Raising a 2-RDM bound without knowing the answer: 10 electrons in 8 orbitals of methanethiol with its S–H6 bond stretched to 2.30 Å

Methanethiol (CH₄S, SMILES CS), with its S–H6 bond stretched from 1.33 to 2.30 Å. Bond lengths in Å: C–S 1.82; C–H4 1.08. We keep 10 electrons in 8 localized RHF/6-31G orbitals, and freeze the other 16. Filled in the mean field: 1 = s(S), 2 = σ(C–H4), 3 = σ(C–S), 4 = σ(S–H6), 5 = p(S). Empty: 6 = σ*(S–H6), 7 = σ*(C–S), 8 = σ*(C–H4).

H = Σ h_pq E_pq + ½ Σ (pq|rs)(E_pq E_rs − δ_qr E_ps), where E_pq = a_p†a_q + b_p†b_q, and a and b annihilate up and down electrons. Our bounds are for this finite model, defined by these rounded integrals, with h_pq = h_qp, (pq|rs) = (qp|rs) = (rs|pq) and all others zero. Repulsion integrals under 15 were replaced by their mean field. All energies are in millihartree.
h11 = −3923, h22 = −3396, h33 = −4064, h44 = −3010, h55 = −3532, h66 = −2915, h77 = −3309, h88 = −2488, h12 = −10, h13 = −258, h14 = −111, h16 = −66, h17 = 159, h23 = −147, h24 = 68, h26 = −9, h27 = −119, h28 = −284, h34 = −34, h37 = 169, h38 = −48, h46 = −642, h48 = 37, h67 = −24, h68 = 31, h78 = −12
(11|11) = 562, (11|22) = 217, (11|33) = 369, (11|44) = 329, (11|55) = 468, (11|66) = 350, (11|77) = 372, (11|88) = 211, (22|22) = 680, (22|33) = 382, (22|44) = 185, (22|55) = 230, (22|66) = 195, (22|77) = 393, (22|88) = 630, (33|33) = 577, (33|44) = 291, (33|55) = 386, (33|66) = 301, (33|77) = 510, (33|88) = 378, (44|44) = 407, (44|55) = 313, (44|66) = 409, (44|77) = 277, (44|88) = 185, (55|55) = 472, (55|66) = 325, (55|77) = 365, (55|88) = 225, (66|66) = 435, (66|77) = 288, (66|88) = 193, (77|77) = 499, (77|88) = 392, (88|88) = 633
(13|13) = 26, (14|14) = 39, (15|15) = 94, (16|16) = 51, (17|17) = 46, (23|23) = 18, (27|27) = 21, (28|28) = 156, (35|35) = 25, (37|37) = 130, (38|38) = 16, (46|46) = 153, (56|56) = 15, (57|57) = 18, (78|78) = 20
(11|17) = 32, (11|27) = 17, (11|28) = 18, (11|37) = −100, (11|46) = 125, (11|67) = 15, (22|17) = −42, (22|23) = 20, (22|26) = 43, (22|37) = 110, (22|38) = 24, (22|46) = 43, (22|48) = −18, (33|13) = 42, (33|17) = −62, (33|23) = 22, (33|24) = −16, (33|27) = 26, (33|28) = 79, (33|37) = 29, (33|46) = 90, (44|14) = 28, (44|16) = 33, (44|26) = −17, (44|28) = 22, (44|37) = −47, (44|46) = −38, (55|13) = 21, (55|27) = 16, (55|28) = 23, (55|37) = −79, (55|46) = 103, (66|14) = 17, (66|16) = 24, (66|26) = −18, (66|28) = 21, (66|37) = −52, (66|46) = −46, (77|13) = 20, (77|17) = −41, (77|23) = 16, (77|27) = 18, (77|28) = 89, (77|37) = 49, (77|46) = 84, (88|17) = −41, (88|26) = 39, (88|28) = −20, (88|37) = 113, (88|38) = 18, (88|46) = 40, (88|48) = −19
(13|17) = −32, (14|16) = 44, (15|35) = 23, (15|57) = −17, (23|27) = 17, (23|78) = 15, (26|37) = 15, (27|78) = 17, (28|37) = 44, (28|68) = 15, (35|57) = −19, (37|46) = −31, (38|78) = 16

We want a good lower bound on the energy E of the lowest singlet, and will compare with a trial state only at the end. The variational 2-RDM (two-electron reduced density matrix) lower bound, or bootstrap, is a semidefinite program. Its unknowns are the one- and two-body moments (expectation values), and it minimizes ⟨H⟩ under conditions that the true state meets. The moments that it finds, the minimizer, need not be those of any state. They can be taken real, and averaged over spin rotations and the changes of orbitals' signs that leave H unchanged. We start with the sum rules ⟨N⟩ = 10, ⟨E_pq N⟩ = 10⟨E_pq⟩ and ⟨S²⟩ = 0, and with ⟨O†O⟩ ≥ 0 for every O that removes two electrons (the P condition), adds two (Q) or moves one (G). At each step we try further conditions, going on to larger ones, up to a limit, if none gains much. We shortlist them by their results, and from that list keep the cheapest that gains at least three quarters as much as the best.

For orbital 1, say, α1 = a1†a1, β1 = b1†b1, α1′ = 1 − α1, n1 = E11, m1 = 2 − n1, S1 is its spin, and z1, s1 and d1 project on zero, single and double occupation. Numbers are computed in floating point unless they are called proved. Proved bounds are rounded outwards. Unproved energies and gains can be off by 1 in their last digit, as we round them so that they add up. Working uses the printed numbers, an expectation value given without working uses the unrounded moments, and a 0 may be a small number rounded.

Step 1. P, Q and G give −20972.785. We show a few of the moments, rounded, in units of 10⁻⁴.
moment | meaning | minimizer
n6 | electrons in σ*(S–H6) | 2559
m4 | holes in σ(S–H6) | 2420
n7 | electrons in σ*(C–S) | 316
m4n6 | holes in σ(S–H6) times electrons in σ*(S–H6) | 4819
m3n7 | holes in σ(C–S) times electrons in σ*(C–S) | 510
n6n7 | electrons in σ*(S–H6) times electrons in σ*(C–S) | 470
S3·S7 | spin correlation of σ(C–S) and σ*(C–S) | −36
S1·S4 | spin correlation of s(S) and σ(S–H6) | −22
S3·S8 | spin correlation of σ(C–S) and σ*(C–H4) | 21
E64² | a pair from σ(S–H6) to σ*(S–H6) | −6380
E73² | a pair from σ(C–S) to σ*(C–S) | −2005
E82² | a pair from σ(C–H4) to σ*(C–H4) | −1826

Erdahl's T1 condition is ⟨O†O + OO†⟩ ≥ 0 for any sum O of products of three annihilators. The three-body terms cancel. T2 is like T1, but for products of a creator followed by two annihilators. The negative eigenvalues of the whole T1 matrix, over spin orbitals, add up to −1457 in those units, with most weight on products of the orbitals 238 (9%), 278 (7%), 268 (6%) and 467 (6%). Those of T2 add up to −8301, led by 6†47 (4%), 4†36 (3%), 7†28 (2%) and 4†26 (2%).

To find the numbered tests, we scan thousands of simple inequalities at the minimizer, and pick a few that it breaks, favouring short ones with a large estimated gain.

(1) This tests the amplitude for moving a pair from σ(C–H4) to σ(C–S) with the T1 operators u = a2b2a8 and v = a3b3a8, writing (u,v) for ⟨u†v + vu†⟩.
(u,u) = ⟨α2β2α8 + α2′β2′α8′⟩ = ⟨½ n8 + z2 − ½ m2n8⟩ = ½(205) + 92 − ½(380) = 4.5
(v,v) = ⟨α3β3α8 + α3′β3′α8′⟩ = ⟨½ n8 + z3 − ½ m3n8⟩ = ½(205) + 107 − ½(145) = 137
(u,v) = ⟨a3†b3†b2a2⟩ = ⟨½ E32²⟩ = ½(84) = 42
For O = 4u − v, (O,O) = 16(4.5) + 137 − 8(42) = −127, which is impossible.

(2) An odd number of electrons in s(S), σ(C–S), p(S) and σ*(C–S) leaves a net spin. With Y = m1 + m3 + m5 − n7 − 1 and T = S1 + S3 − S5 + S7, Y + 2Tz is odd, so its square is at least 1, and averaging over rotations gives 3Y² + 4T² ≥ 3.
⟨Y²⟩ = ⟨1 − m1 − m3 − m5 + 3 n7 + 2 z1 + 2 z3 + 2 z5 + 2 d7 + 2 m1m3 + 2 m1m5 − 2 m1n7 + 2 m3m5 − 2 m3n7 − 2 m5n7⟩ = 10000 − 105 − 291 − 41 + 3(316) + 2(28) + 2(107) + 2(17) + 2(135) + 2(50) + 2(2) − 2(107) + 2(25) − 2(510) − 2(47) = 9911
⟨T²⟩ = ⟨¾ s1 + ¾ s3 + ¾ s5 + ¾ s7 + 2 S1·S3 − 2 S1·S5 + 2 S1·S7 − 2 S3·S5 + 2 S3·S7 − 2 S5·S7⟩ = ¾(50) + ¾(76) + ¾(6) + ¾(47) + 2(−5) − 2(0) + 2(−3) − 2(4) + 2(−36) − 2(−1) ≈ 40
⟨3Y² + 4T² − 3⟩ = 3(9911) + 4(40) − 30000 = −107, which is impossible.

(3) The spin of σ(C–S) can couple to σ*(C–H4) only while that holds one electron, and S3·S8 is −¾ in a singlet and ¼ in a triplet. So S3·S8 ≤ ¼ s8.
⟨¼ s8 − S3·S8⟩ = ¼(25) − 21 = −14.75, which is impossible.

T2′ extends T2 by letting each of its two squares add its own single annihilators, on any of the same orbitals, to O. Braces limit O to some orbitals. Three sets in braces give the orbitals for each of O's three factors. Doublet or quartet limits O to that spin. We can ask that a few orbitals have a positive reduced density matrix, with only the electron numbers and spins that the other orbitals can complete. Its higher moments are new unknowns, shared with any other condition on those orbitals. The Brillouin conditions are ⟨[H, E_pq]⟩ = 0, which holds in any eigenstate.
A condition's cost is its number of Lagrange multipliers: one for an equation or inequality, and r(r + 1)/2 for each spin block with r rows, which makes 6304 for P, Q and G. Its least eigenvalue is that of its matrix at the current minimizer, in the moments' units, with a row for each distinct product of operators. Its gain is the rise in the bound when we add it and solve again. A density matrix has a row for each allowed state. Higher moments are chosen to make the least eigenvalue as large as possible, even where kept conditions share them.
To search for good orbitals for a type of condition, we estimate the gains of many choices, solve with up to three of the most promising, and list the best. Other candidates may just take the orbitals of a numbered test. In all we solve with 16 conditions, and list 11.
condition | cost | least eigenvalue | gain
(1) with any coefficients | 3 | −7.8 | 0.102
density matrix of {3,8} | 15 | −7.4 | 0.058
Brillouin conditions | 28 | – | 0.000
(3) for every choice of orbitals | 56 | – | 0.060
T2′ on {3,8} | 81 | −25 | 0.048
T2 on {1,2,3,7,8}†{2}{7,8} | 265 | −18 | 0.196
quartet T2 on {2,4,6,8} | 300 | −20 | 0.341
(1) for every choice of orbitals | 336 | – | 0.100
T1 on {2,3,6,7,8} | 875 | −25 | 0.664
density matrix of {1,3,5,7} | 902 | −0.27 | 0.206
density matrix of {2,3,7,8} | 902 | −1.1 | 1.025
Nothing comes from the Brillouin conditions, since P, Q and G are the same in any orbitals, so that no rotation of the minimizer can lower its energy. We keep the density matrix of {2,3,7,8}, and the bound rises to −20971.760.

Step 2. From here on we mostly pick moments that have changed a lot, or that a test below depends on.
moment | meaning | last minimizer | minimizer
n7 | electrons in σ*(C–S) | 316 | 305
m2n7 | holes in σ(C–H4) times electrons in σ*(C–S) | 203 | 73
n6n8 | electrons in σ*(S–H6) times electrons in σ*(C–H4) | 247 | 208
n7n8 | electrons in σ*(C–S) times electrons in σ*(C–H4) | 168 | 47
E64² | a pair from σ(S–H6) to σ*(S–H6) | −6380 | −6397

The negative eigenvalues of T1 add up to −872, led by 268 (11%), 278 (9%), 366 (8%) and 447 (8%). Those of T2 add up to −5127, led by 6†47 (8%), 4†36 (5%), 6†46 (3%) and 4†26 (3%).

(4) This tests a diagonal element of T1 on σ(C–H4), σ*(S–H6) and σ*(C–H4), with u = a2a6a8.
(u,u) = ⟨α2α6α8 + α2′α6′α8′⟩ = ⟨½ m2 − ¼ m2n6 − ¼ m2n8 + ¼ n6n8 + ⅓ S2·S6 + ⅓ S2·S8 + ⅓ S6·S8⟩ = ½(216) − ¼(290) − ¼(360) + ¼(208) + ⅓(−10) + ⅓(−13) + ⅓(−2) ≈ −10.8, which is impossible.

(5) An odd number of electrons in s(S), σ(C–S), p(S) and σ*(C–S) leaves a net spin. With Y = m1 + m3 + m5 − n7 − 1 and T = S1 + S3 + S5 + S7, Y + 2Tz is odd, so 3Y² + 4T² ≥ 3.
⟨Y²⟩ = ⟨1 − m1 − m3 − m5 + 3 n7 + 2 z1 + 2 z3 + 2 z5 + 2 d7 + 2 m1m3 + 2 m1m5 − 2 m1n7 + 2 m3m5 − 2 m3n7 − 2 m5n7⟩ = 10000 − 105 − 269 − 39 + 3(305) + 2(27) + 2(105) + 2(17) + 2(128) + 2(46) + 2(2) − 2(109) + 2(11) − 2(483) − 2(41) = 9908
⟨T²⟩ = ⟨¾ s1 + ¾ s3 + ¾ s5 + ¾ s7 + 2 S1·S3 + 2 S1·S5 + 2 S1·S7 + 2 S3·S5 + 2 S3·S7 + 2 S5·S7⟩ = ¾(51) + ¾(60) + ¾(5) + ¾(48) + 2(−6) + 2(0) + 2(−2) + 2(2) + 2(−31) + 2(0) = 49
⟨3Y² + 4T² − 3⟩ = 3(9908) + 4(49) − 30000 = −80, which is impossible.

We solve with 23 conditions, and list 12. From a long list like this one we also drop some at random, but never the best of all.
condition | cost | least eigenvalue | gain
(5) alone | 1 | – | 0.019
T1 on {2}{6}{8} | 4 | −11 | 0.008
Brillouin conditions | 28 | – | 0.028
T2′ on {5,6} | 81 | −0.54 | 0.001
density matrix of {4,6,7} | 105 | −4.5 | 0.037
T1 on {2,3,6,7,8} | 875 | −18 | 0.171
quartet T2 on {2,4,5,6,8} | 1275 | −14 | 0.281
T2 on {2,4,6,7}†{6,7}{1,3,4} | 1476 | −16 | 0.064
T1 on {1,2,4,5,6,8} | 2695 | −26 | 0.419
quartet T2 on {2,3,4,6,8}†{2,4,6,7,8}{3,4,6,7,8} | 2850 | −50 | 0.484
T2′ on {2,4,6,8} | 2928 | −29 | 0.335
T1 on {3,6,8}{2,4,6,7}{1,2,3,4,7,8} | 3951 | −42 | 0.660
The last addition has raised the gain of the Brillouin conditions from 0.000 to 0.028. We keep T1 on {3,6,8}{2,4,6,7}{1,2,3,4,7,8}, and the bound rises to −20971.100.

Step 3.
moment | meaning | last minimizer | minimizer
m4n7 | holes in σ(S–H6) times electrons in σ*(C–S) | 387 | 188
n6n7 | electrons in σ*(S–H6) times electrons in σ*(C–S) | 484 | 272
S3·S5 | spin correlation of σ(C–S) and p(S) | 2 | 5
S4·S5 | spin correlation of σ(S–H6) and p(S) | −2 | −5
E32 | an electron from σ(C–H4) to σ(C–S) | 41 | 45

The negative eigenvalues of T1 add up to −213, led by 466 (10%), 266 (9%), 258 (8%) and 377 (7%). Those of T2 add up to −1897, led by 6†46 (4%), 4†46 (3%), 7†37 (3%) and 4†26 (3%).

(6) This tests the amplitude for moving an electron from σ(C–S) to σ*(C–S) with the T2′ operators u = a5E53, v = a5E57, w = m5a3 and x = m5a7.
(u,u) = ⟨m5 − z5 − 2 S3·S5⟩ = 45 − 18 − 2(5) = 17
(v,v) = ⟨m5 − z5 − 2 S5·S7⟩ = 45 − 18 − 2(−1) = 29
(w,w) = ⟨m5 + 2 z5⟩ = 45 + 2(18) = 81
(x,x) = ⟨m5 + 2 z5⟩ = 45 + 2(18) = 81
(u,v) = ⟨−½ E73m5 + E75E53⟩ = −½(−6) + 4 = 7
(u,w) = ⟨½ m5 + z5⟩ = ½(45) + 18 = 40.5
(u,x) = 0
(v,w) = 0
(v,x) = ⟨½ m5 + z5⟩ = ½(45) + 18 = 40.5
(w,x) = 0
For O = 4u − 2v − 2w + x, (O,O) = 16(17) + 4(29) + 4(81) + 81 − 16(7) − 16(40.5) + 8(0) + 8(0) − 4(40.5) − 4(0) = −129, which is impossible.

(7) The spin of p(S) can't pair fully with σ(S–H6) and σ*(S–H6) at once. They have spin j ≤ 1, and its product with a spin ½ is at least −(j + 1)/2. So S5·(S4 + S6) ≥ −s5.
⟨s5 + S4·S5 + S5·S6⟩ = 8.7 + (−5.1) + (−7) = −3.4, which is impossible.

We solve with 14 conditions, and list 10.
condition | cost | least eigenvalue | gain
(7) alone | 1 | – | 0.014
Brillouin conditions | 28 | – | 0.010
(6) for every choice of orbitals | 336 | – | 0.006
quartet T2 on {1,3,4,6,7} | 1275 | −12 | 0.202
T1 on {1,2,3,4,5,6} | 2695 | −15 | 0.191
quartet T2 on {2,3,4,6,8}†{2,4,6,7,8}{3,4,6,7,8} | 2850 | −8.2 | 0.115
T2′ on {1,2,3,7} | 2928 | −4.1 | 0.052
T1 on {1,2,3,4,5,6,7} | 6958 | −15 | 0.504
T2′ on {1,3,4,6,7} | 10455 | −22 | 0.490
T1 on {2,4,6,7}{1,3,4,5,7}{1,2,3,5,6,7,8} | 10917 | −15 | 0.393
We keep T1 on {1,2,3,4,5,6,7}, and the bound rises to −20970.596.

Step 4.
moment | meaning | last minimizer | minimizer
m5 | holes in p(S) | 45 | 25
n6n7 | electrons in σ*(S–H6) times electrons in σ*(C–S) | 272 | 194
S3·S6 | spin correlation of σ(C–S) and σ*(S–H6) | −13 | −2
E51² | a pair from s(S) to p(S) | 42 | 29
E64² | a pair from σ(S–H6) to σ*(S–H6) | −6388 | −6407

The negative eigenvalues of T2 add up to −1236, led by 4†46 (4%), 6†46 (4%), 4†26 (3%) and 6†48 (3%).

Occupation probabilities are only the diagonal of a density matrix: each pattern of up and down electrons on the orbitals gets a nonnegative probability.
We solve with 7 conditions, and list 4.
condition | cost | least eigenvalue | gain
occupation probabilities of {1,3,7} | 36 | 0.10 | 0.000
density matrix of {3,4,6,7} | 902 | −0.20 | 0.105
T2 on {1,3,6,7}†{1,4,6,7}{3,4,6,7} | 5098 | −4.5 | 0.093
T2′ on {1,3,4,6,7} | 10455 | −12 | 0.316
We keep T2′ on {1,3,4,6,7}, and the bound rises to −20970.280.

Step 5.
moment | meaning | last minimizer | minimizer
m1m3 | holes in s(S) times holes in σ(C–S) | 30 | 19
m3n6 | holes in σ(C–S) times electrons in σ*(S–H6) | 176 | 155
n6n7 | electrons in σ*(S–H6) times electrons in σ*(C–S) | 194 | 169
E41² | a pair from s(S) to σ(S–H6) | 230 | 215
E73E46 | electrons from σ(C–S) to σ*(C–S) and from σ*(S–H6) to σ(S–H6) | −294 | −262

The negative eigenvalues of T1 add up to −77, led by 258 (12%), 268 (9%), 266 (8%) and 468 (7%). Those of T2 add up to −917, led by 4†46 (4%), 6†46 (4%), 4†26 (3%) and 6†48 (3%).

We solve with 11 conditions, and list 8.
condition | cost | least eigenvalue | gain
Brillouin conditions | 28 | – | 0.009
occupation probabilities of {4,5,6} | 36 | −0.04 | 0.001
density matrix of {2,4,6,8} | 902 | −0.52 | 0.184
T2′ on {2,4,6,8} | 2928 | −14 | 0.051
T2 on {2,6,7,8}†{2,4,6,8}{2,3,4,6,8} | 5476 | −3.8 | 0.046
all of T1 | 15792 | −10 | 0.166
T2′ on {2,3,4,6,7,8} | 30201 | −27 | 0.616
T2′ on {1,2,3,4,6,7,8}†{2,3,4,6,7,8}{2,3,4,6,7,8} | 41076 | −39 | 0.779
We keep T2′ on {2,3,4,6,7,8}, and the bound rises to −20969.664.

We stop here, at our limit of five steps.

How much is still missing? The bound has risen by 3.121, while the sum of T2's negative eigenvalues, in units of 10⁻⁴, has gone from −8301 to −176. But that sum can't see what T2 itself misses, so a small one doesn't mean a small gap. To know, we need an upper bound.
A configuration lists the number of electrons in each orbital. The upper bound comes from a trial state, here the lowest singlet eigenvector, at −20969.080. Its main configurations, with their weights rounded down, are 22222000 85.5%, 22202200 11.4%, 22022020 0.84%, 20222002 0.68%, 12212200 0.30%, 21122011 0.15%. So the gap was 3.705 and is now 0.584, with 84% of it closed.

These five additions cost 52467. Leaving out each addition in turn would lose 0.002, 0.041, 0.218, 0.200 and 0.616. For comparison, P, Q and G would leave 1.416 with all of T1 at a cost of 15792, or 0.108 with all of T2′ at a cost of 164856.

For the conditions that we kept, the Lagrange multipliers write H as a constant plus terms with nonnegative expectation values (a sum-of-squares certificate, too long to print). Rounding them and the trial state, checking in exact arithmetic and rounding the result outwards proves −20969.665 ≤ E ≤ −20969.079.
Evaluating the certificate in the trial state shows where the remaining gap is, rounded so as to add up: 0.007 in P, 0.050 in Q, 0.142 in G, 0.006 in the density matrix of {2,3,7,8}, 0.025 in T1 on {3,6,8}{2,4,6,7}{1,2,3,4,7,8}, 0.064 in T1 on {1,2,3,4,5,6,7}, 0.091 in T2′ on {1,3,4,6,7} and 0.199 in T2′ on {2,3,4,6,7,8}.